Borromean windows of AAABC and its parts, in Morse wells

Particles move in the three-dimensional continuum at zero total momentum, with H = Σkᵢpᵢ² + gΣxᵢⱼ v(rᵢⱼ), p = −i∇ and v(r) = 2 exp(−2r) − exp(−r). Here k = ħ²/2m is 1 for A, 1/10 for B and 1/10 for C, and x is 1.8 for AA, 1 for AB, 0.85 for AC and 0.15 for BC. Like particles are bosons. For AAA, AAB, AAC, ABC, AAAB, AAAC, AABC and AAABC, numbered as written, bound the critical g above which H has negative spectrum. Which can be bound while none of their parts is?

Bounds are rounded outwards (lower ones down, upper ones up), which can only narrow a proved window. The table's ratios come from the printed bounds, and are also rounded outwards.

Counting nodes at zero energy shows that p² + gv first binds at g₀ ∈ [2.3818, 2.3819]. So a pair binds at g₀(kᵢ + kⱼ)/x, which is in [2.646, 2.647] for AA, [2.619, 2.621] for AB, [3.082, 3.083] for AC and [3.175, 3.176] for BC.
If the kinetic energy T is at least Σaᵢⱼpᵢⱼ², with each pᵢⱼ conjugate to rᵢⱼ, then H ≥ 0 for g ≤ g₀ min(a/x). The naive shares (kᵢ + kⱼ)/(number of bodies − 1) drop each pair's overall motion, and Hall and Post's (kᵢ + kⱼ)(mᵢ + mⱼ)/Σm do not. Better still, take a simplex with squared edges Dᵢⱼ, put (Dⱼₗ − Dᵢₗ)/2Dᵢⱼ of each spectator's pₗ into pᵢⱼ, match T whenever pᵢ = −pⱼ and the rest vanish, and tune D until a is nearly proportional to x. Shares and their equations are exact rationals, used unrounded, and decimals of a/x are rounded down. In the other direction, a trial state has negative energy above g = ⟨T⟩/⟨−Σxv⟩.

AAA. For AA, the naive a/x = 5/9 gives 1.323, and Hall and Post's 20/27 gives 1.764.

AAB. For AA and AB, the naive a/x = (5/9, 11/20) gives 1.309, and Hall and Post's (5/27, 1.008) gives only 0.441. Edges D₁₂ = 24 and D₁₃ = 17 give p₁₂ = (p₁ − p₂)/2 and p₁₃ = (p₁ − p₃)/2 − (7/34)p₂. Matching needs
a₁₂ + (288/289) a₁₃ = 2
(1/4) a₁₂ + (314/289) a₁₃ = 11/10
so T = (778/605) p₁₂² + (867/1210) (p₁₃² + p₂₃²). Now a/x ≥ (0.7144, 0.7165), and nothing binds up to 1.701.

AAC. For AA and AC, the naive a/x = (5/9, 11/17) gives 1.323, and Hall and Post's (5/27, 1.186) gives only 0.441. Edges D₁₂ = 29 and D₁₃ = 22 give p₁₂ = (p₁ − p₂)/2 and p₁₃ = (p₁ − p₃)/2 − (7/44)p₂. Matching needs
a₁₂ + 0.8688 a₁₃ ≈ 2
(1/4) a₁₂ + 1.1162 a₁₃ ≈ 1.1
so T ≈ 1.420 p₁₂² + 0.6674 (p₁₃² + p₂₃²). Now a/x ≥ (0.7889, 0.7851), and nothing binds up to 1.869.

ABC. For AB, AC and BC, the naive a/x = (11/20, 11/17, 2/3) gives 1.309, and Hall and Post's (0.5761, 0.6778, 1.269) gives 1.372. Edges D₁₂ = 96, D₁₃ = 101 and D₂₃ = 50 give p₁₂ = (p₁ − p₂)/2 − (17/64)p₃, p₁₃ = (p₁ − p₃)/2 − (23/101)p₂ and p₂₃ = (p₂ − p₃)/2 + (1/20)p₁. Matching needs
a₁₂ + 0.5296 a₁₃ + 0.2025 a₂₃ ≈ 1.1
0.5862 a₁₂ + a₁₃ + 0.3025 a₂₃ ≈ 1.1
0.0549 a₁₂ + 0.0741 a₁₃ + a₂₃ ≈ 0.2
so T ≈ 0.7435 p₁₂² + 0.6302 p₁₃² + 0.1124 p₂₃². Now a/x ≥ (0.7435, 0.7413, 0.7496), and nothing binds up to 1.765.

AAAB. For AA and AB, the naive a/x = (10/27, 11/30) gives 0.873, and Hall and Post's (0.1709, 0.9307) gives only 0.407. Edges D₁₂ = 36 and D₁₄ = 25 give p₁₂ = (p₁ − p₂)/2 and p₁₄ = (p₁ − p₄)/2 − (11/50)(p₂ + p₃). Matching needs
(3/2) a₁₂ + (648/625) a₁₄ = 2
(1/2) a₁₂ + (723/625) a₁₄ = 11/10
so T = (188/195) (p₁₂² + p₁₃² + p₂₃²) + (125/234) (p₁₄² + p₂₄² + p₃₄²). Now a/x ≥ (0.5356, 0.5341), and nothing binds up to 1.272.

AAAC. For AA and AC, the naive a/x = (10/27, 0.4313) gives 0.882, and Hall and Post's (0.1709, 1.095) gives only 0.407. Edges D₁₂ = 26 and D₁₄ = 19 give p₁₂ = (p₁ − p₂)/2 and p₁₄ = (p₁ − p₄)/2 − (7/38)(p₂ + p₃). Matching needs
(3/2) a₁₂ + 0.9363 a₁₄ ≈ 2
(1/2) a₁₂ + 1.1994 a₁₄ ≈ 1.1
so T ≈ 1.029 (p₁₂² + p₁₃² + p₂₃²) + 0.4883 (p₁₄² + p₂₄² + p₃₄²). Now a/x ≥ (0.5713, 0.5745), and nothing binds up to 1.360.

AABC. For AA, AB, AC and BC, the naive a/x = (10/27, 11/30, 0.4313, 4/9) gives 0.873, and Hall and Post's (0.1010, 11/20, 11/17, 40/33) gives only 0.240. Edges D₁₂ = 245, D₁₃ = 169, D₁₄ = 176 and D₃₄ = 84 give p₁₂ = (p₁ − p₂)/2, p₁₃ = (p₁ − p₃)/2 − (38/169)p₂ − (46/169)p₄, p₁₄ = (p₁ − p₄)/2 − (69/352)p₂ − (85/352)p₃ and p₃₄ = (p₃ − p₄)/2 + (1/24)(p₁ + p₂). Matching needs
a₁₂ + 1.0508 a₁₃ + 0.9689 a₁₄ ≈ 2
(1/4) a₁₂ + 1.0757 a₁₃ + 0.5519 a₁₄ + 0.2101 a₃₄ ≈ 1.1
(1/4) a₁₂ + 0.5985 a₁₃ + 1.0924 a₁₄ + 0.2934 a₃₄ ≈ 1.1
0.1038 a₁₃ + 0.1337 a₁₄ + a₃₄ ≈ 0.2
so T ≈ 0.9828 p₁₂² + 0.5401 (p₁₃² + p₂₃²) + 0.4641 (p₁₄² + p₂₄²) + 0.08190 p₃₄². Now a/x ≥ (0.5459, 0.5400, 0.5460, 0.5460), and nothing binds up to 1.286.

AAABC. For AA, AB, AC and BC, the naive a/x = (5/18, 11/40, 11/34, 1/3) gives 0.654, and Hall and Post's (0.09661, 0.5260, 0.6189, 1.159) gives only 0.230. Edges D₁₂ = 106, D₁₄ = 72, D₁₅ = 75 and D₄₅ = 35 give p₁₂ = (p₁ − p₂)/2, p₁₄ = (p₁ − p₄)/2 − (17/72)(p₂ + p₃) − (5/18)p₅, p₁₅ = (p₁ − p₅)/2 − (31/150)(p₂ + p₃) − (37/150)p₄ and p₄₅ = (p₄ − p₅)/2 + (3/70)(p₁ + p₂ + p₃). Matching needs
(3/2) a₁₂ + 1.0837 a₁₄ + 0.9988 a₁₅ ≈ 2
(1/2) a₁₂ + 1.1393 a₁₄ + 0.5607 a₁₅ + 0.2090 a₄₅ ≈ 1.1
(1/2) a₁₂ + 0.6084 a₁₄ + 1.1721 a₁₅ + 0.2947 a₄₅ ≈ 1.1
(4/27) a₁₄ + 0.1925 a₁₅ + a₄₅ ≈ 0.2
so T ≈ 0.7773 (p₁₂² + p₁₃² + p₂₃²) + 0.4322 (p₁₄² + p₂₄² + p₃₄²) + 0.3661 (p₁₅² + p₂₅² + p₃₅²) + 0.06549 p₄₅². Now a/x ≥ (0.4318, 0.4321, 0.4306, 0.4365), and nothing binds up to 1.025.

Sums of correlated Gaussians (their number and time in brackets) give upper bounds. The last column is the critical g relative to the g at which one of the cluster's pairs first binds, so it is at most 1.
cluster | critical g ≥ | ≤, small basis | ≤, large basis | ratio
AAA | 1.764 | 2.110 (8, 0.4 s) | 2.105 (32, 6.7 s) | [0.666, 0.796]
AAB | 1.701 | 2.056 (8, 0.2 s) | 2.041 (32, 2.1 s) | [0.648, 0.780]
AAC | 1.869 | 2.258 (8, 0.2 s) | 2.240 (32, 2.6 s) | [0.706, 0.847]
ABC | 1.765 | 2.134 (8, 0.2 s) | 2.113 (32, 1.6 s) | [0.673, 0.807]
AAAB | 1.272 | 1.629 (6, 0.5 s) | 1.617 (28, 12 s) | [0.485, 0.618]
AAAC | 1.360 | 1.743 (6, 0.7 s) | 1.729 (28, 11 s) | [0.513, 0.654]
AABC | 1.286 | 1.650 (10, 0.5 s) | 1.638 (48, 13 s) | [0.490, 0.626]
AAABC | 1.025 | 1.352 (6, 0.8 s) | 1.341 (28, 20 s) | [0.391, 0.513]
AAA is bound with no bound part for 2.105 < g ≤ 2.646. AAB is bound with no bound part for 2.041 < g ≤ 2.619. AAC is bound with no bound part for 2.240 < g ≤ 2.646. ABC is bound with no bound part for 2.113 < g ≤ 2.619. AAAB is bound with no bound part for 1.617 < g ≤ 1.701. AAAC is bound with no bound part for 1.729 < g ≤ 1.764. AABC is bound with no bound part for 1.638 < g ≤ 1.701. AAABC has negative spectrum before any pair does, but AAAB is only excluded up to 1.272, so which of them binds first is undecided.